A lower bound on the ⁴S° energy of Kr³¹⁺, starting from three moments of the distance between electrons

In Kr³¹⁺, N = 5 electrons move around a fixed nucleus of charge Z = 36. In atomic units their nonrelativistic Hamiltonian is H = Σ h_i + Σ 1/r_ij, with h = −½∇² − Z/r and the second sum over the 10 pairs. We bound E, the lowest energy with total spin S = 3/2, orbital angular momentum L = 0 and odd parity, in the continuum and not just in a basis set. H conserves those and the z components of S and L, so we fix them all. States and levels of H always mean those of this sector. Working is shown rounded, but the final bounds have been verified in interval arithmetic from the exact integrals. Bounds on E are rounded outwards, and the windows between them come from the printed numbers. Some other working uses unrounded values, so its last digits may not match, and a number printed as zero may only be small.

Shells and pairs
The levels of h are −Z²/2n², which is −648 for the K shell (1s) and −162 for the L shell (2s and 2p). Call everything orthogonal to them external, or X. There h ≥ −Z²/18 = −72.0. The lowest occupation of the shells is K²L³, with a one-electron energy of −(11/8)Z² = −1782. Its only ⁴S° term comes from the configuration 1s² 2p³.

The mean of any function of r₁₂ in a pair state is a combination of the direct and exchange radial integrals F^k and G^k of its k-th Legendre component. For Z = 1 these are:
integral | r₁₂ | 1/r₁₂ | 1/r₁₂²
F⁰(1s,1s) | 35/16 | 5/8 | 2/3
F⁰(1s,2s) | 1007/162 | 17/81 | 0.09007
G⁰(1s,2s) | −896/19683 | 16/729 | 512/10935
F⁰(1s,2p) | 2549/486 | 59/243 | 0.08833
G¹(1s,2p) | −896/2187 | 112/2187 | 256/3645
F⁰(2s,2s) | 2167/256 | 77/512 | 4/105
F⁰(2s,2p) | 2001/256 | 83/512 | 17/420
G¹(2s,2p) | −837/256 | 45/512 | 3/56
F⁰(2p,2p) | 1815/256 | 93/512 | 11/210
F²(2p,2p) | −165/256 | 45/512 | 2/21

They scale as 1/Z, Z and Z². Here are the pair states at Z = 36, with the mean number of pairs that the ⁴S° term has in each.
pair | number | integrals | ⟨r₁₂⟩ | ⟨1/r₁₂⟩ | ⟨1/r₁₂²⟩
1s² ¹S | 1 | F⁰ | 0.06076 | 22.50 | 864.0
1s2s ¹S | 0 | F⁰ + G⁰ | 0.1714 | 8.346 | 177.4
1s2s ³S | 0 | F⁰ − G⁰ | 0.1739 | 6.765 | 56.05
1s2p ¹P° | 3/2 | F⁰ + (1/3)G¹ | 0.1419 | 9.355 | 144.8
1s2p ³P° | 9/2 | F⁰ − (1/3)G¹ | 0.1495 | 8.126 | 84.13
2s² ¹S | 0 | F⁰ | 0.2351 | 5.414 | 49.37
2s2p ¹P° | 0 | F⁰ + (1/3)G¹ | 0.1868 | 6.891 | 75.60
2s2p ³P° | 0 | F⁰ − (1/3)G¹ | 0.2474 | 4.781 | 29.31
2p² ¹S | 0 | F⁰ + (2/5)F² | 0.1898 | 7.805 | 117.3
2p² ³P | 3 | F⁰ − (1/5)F² | 0.2005 | 5.906 | 43.20
2p² ¹D | 0 | F⁰ + (1/25)F² | 0.1962 | 6.666 | 72.82
The pairs 2s² ¹S and 2p² ¹S have the same symmetry. The element between them, −G¹(2s,2p)/√3, is 0.05244 for r₁₂ and −1.827 for 1/r₁₂.

The upper bound
Summed over the pairs, the repulsion is 22.50 + (3/2)·9.355 + (9/2)·8.126 + 3·5.906 = 90.8, so the hydrogenic state has the energy −1691.2. With Z − q in place of Z in its orbitals, it has −(11/8)(Z² − q²) + 2.523(Z − q). That is least at q = 0.917, and gives E ≤ −1692.3. Hydrogenic orbitals with the separate charges 35.6 for 1s and 33.7 for 2p give E ≤ −1693.3.

A first lower bound
Bazley's inequality says that 1/r₁₂ ≥ Π(Π r₁₂ Π)⁻¹Π for any projector Π on pair states. For each pair we may choose Π according to where the other electrons are, since that commutes with everything that acts on the pair. Take Π to project on the KK, KL or LL pair states, whichever makes the number of K electrons 2. The resulting Hamiltonian conserves the occupation of the shells. With two K electrons, each pair within the K and L shells keeps a repulsion of 1/⟨r₁₂⟩. The exception is 2s² ¹S with 2p² ¹S, whose 2 × 2 matrix has to be inverted. That gives them 4.532 and 5.615, with −1.252 between them. All other pairs keep nothing.

In K²L³ the repulsion kept is 16.46 + (3/2)·7.047 + (9/2)·6.690 + 3·4.987 = 72.1, which gives an energy of −1709.9. In K²L²X, the K and L electrons must have spin 1. Of such terms, 1s² 2s 2p ³P° keeps the least repulsion, 16.46 + (1/2)·5.834 + (3/2)·5.749 + (1/2)·7.047 + (3/2)·6.690 + 4.042 = 45.6. In the same way, each other occupation that occurs in the sector has a floor under its energy.
occupation | one-electron energy ≥ | lowest term | repulsion kept | floor
K²L²X | −1692.0 | 1s² 2s 2p ³P° | 45.6 | −1646.4
K²LX² | −1602.0 | 1s² 2s ²S | 28.0 | −1574.0
KL⁴ | −1296.0 | – | 0 | −1296.0
KL³X | −1206.0 | – | 0 | −1206.0
KL²X² | −1116.0 | – | 0 | −1116.0
L⁵ | −810.0 | – | 0 | −810.0
L⁴X | −720.0 | – | 0 | −720.0
L³X² | −630.0 | – | 0 | −630.0
Of the remaining occupations that symmetry doesn't rule out, K²X³ has the lowest floor, −1495.5.
Every floor is higher, so E ≥ −1710.0.

Spending the spare energy
The other occupations have energy to spare, and we can trade it for more repulsion in the lowest one. Write V = 1/r₁₂, W = Π(Π r₁₂ Π)⁻¹Π and Q = 1 − Π. Bazley's inequality loses Δ = ΠVΠ − W. For any operator Y, expanding (1 − r₁₂Y)†V(1 − r₁₂Y) ≥ 0 gives V ≥ Y + Y† − Y†r₁₂Y. With Y = (1 − τ)W + τVΠ, that is V ≥ ΠVΠ − (1 − τ)²Δ + τ(QVΠ + ΠVQ). The last term takes the pair out of Π, and we remove it by completing a square with any κ > 0:
V ≥ ΠVΠ − (1 − τ)²Δ − τ²σ²/κ − κQ, where σ² = ΠV²Π − (ΠVΠ)².
The best τ is Δκ/(Δκ + σ²), which recovers τΔ. In return, a pair that is outside Π now attracts with strength κ. We use this only where the other electrons' shells are those of K²L³ less a pair in Π, with its own κ and τ for KK, KL and LL pairs, and keep Bazley's inequality elsewhere.

For example, 1s2p ³P° has Δ = 8.126 − 1/0.1495 = 1.44 and σ² = 84.13 − 8.126² = 18.1. For small κ a class of pairs recovers about κΔ²/σ². Q can be divided as well. Let a pair with both electrons external pay κ′ in place of κ. If σ′² is the share of σ² that comes from such states, then σ²/κ becomes (σ² − σ′²)/κ + σ′²/κ′. Finding σ′² takes further exact integrals, beyond the three moments. Summed over the pairs:
pairs | Δ | σ² | σ′² | Δ²/σ²
KK | 6.04 | 358 | 248 | 0.10
KL | 9.93 | 167 | 62.3 | 0.59
LL | 2.76 | 24.9 | 14.0 | 0.30

Each other occupation pays for every pair whose removal leaves the same shells as removing a pair from K²L³. Its spare energy, the height of its floor above −1709.9, has to cover both that payment and the gain in the bound.
occupation | spare energy | payment
K²L²X | 63.5 | 2κ_KL + 2κ_LL
K²LX² | 135.9 | κ′_LL
KL⁴ | 413.9 | 4κ_KK + 6κ_KL
KL³X | 503.9 | κ_KK + 3κ_KL
KL²X² | 593.9 | κ′_KL
L⁵ | 899.9 | 10κ_KK
L⁴X | 989.9 | 4κ_KK
L³X² | 1080 | κ′_KK

The occupation with the least to spare for each payment is K²L²X. A unit of its spare energy buys at first 0.59/2 = 0.29 from KL pairs or 0.30/2 = 0.15 from LL pairs, if κ′ = κ. It pays nothing for KK pairs, so only the other occupations limit κ_KK. We optimize the prices in several forms, to two digits, and note which occupation has the least left over.
form | κ_KK | κ_KL | κ_LL | κ′_KK | κ′_KL | κ′_LL | least left over | gain
all equal | 14 | 14 | 14 | 14 | 14 | 14 | K²L²X | 7.3
only KK pairs | 89 | 0 | 0 | 89 | 0 | 0 | L⁵ | 3.6
only KK and KL pairs | 60 | 27 | 0 | 60 | 27 | 0 | K²L²X | 9.2
only KK and LL pairs | 89 | 0 | 28 | 89 | 0 | 28 | K²L²X | 5.7
κ′ = κ in each class | 72 | 19 | 7.3 | 72 | 19 | 7.3 | K²L²X | 9.8
all free | 71 | 19 | 6.4 | 1000 | 580 | 120 | K²L²X | 12.7

The proof
KK pairs: σ²/κ is 109/71 + 248/1000 = 1.79, so take τ = 0.77 ≈ 6.04/(6.04 + 1.79). The loss is 0.23²·6.04 + 0.77²·1.79 = 1.38.
KL pairs: σ²/κ is 105/19 + 62.3/580 = 5.64, so take τ = 0.64 ≈ 9.93/(9.93 + 5.64). The loss is 0.36²·9.93 + 0.64²·5.64 = 3.60.
LL pairs: σ²/κ is 10.9/6.4 + 14.0/120 = 1.82, so take τ = 0.60 ≈ 2.76/(2.76 + 1.82). The loss is 0.40²·2.76 + 0.60²·1.82 = 1.10.
So K²L³ keeps a repulsion of 90.8 − 6.1 = 84.7, for an energy of −1697.3. After paying, the lowest other floors are −1646.4 − 2·19 − 2·6.4 = −1697.2 for K²L²X, −1116.0 − 580 = −1696.0 for KL²X² and −1574.0 − 120 = −1694.0 for K²LX².

Result
−1697.3 ≤ E ≤ −1693.3. The window of 4.0 is 4.4% of the hydrogenic state's repulsion, where Bazley's inequality alone left 16.7. For comparison, we try the hydrogenic states of six other terms, each at its best q. Only 1s² 2s² 2p with 1s² 2p³ ²P° comes out below our window. It has a repulsion of 2.328Z, so with q = 0.846 its energy is at most −1699.1. That proves that the lowest ⁴S° state lies at least 1.8 above the lowest ²P° state.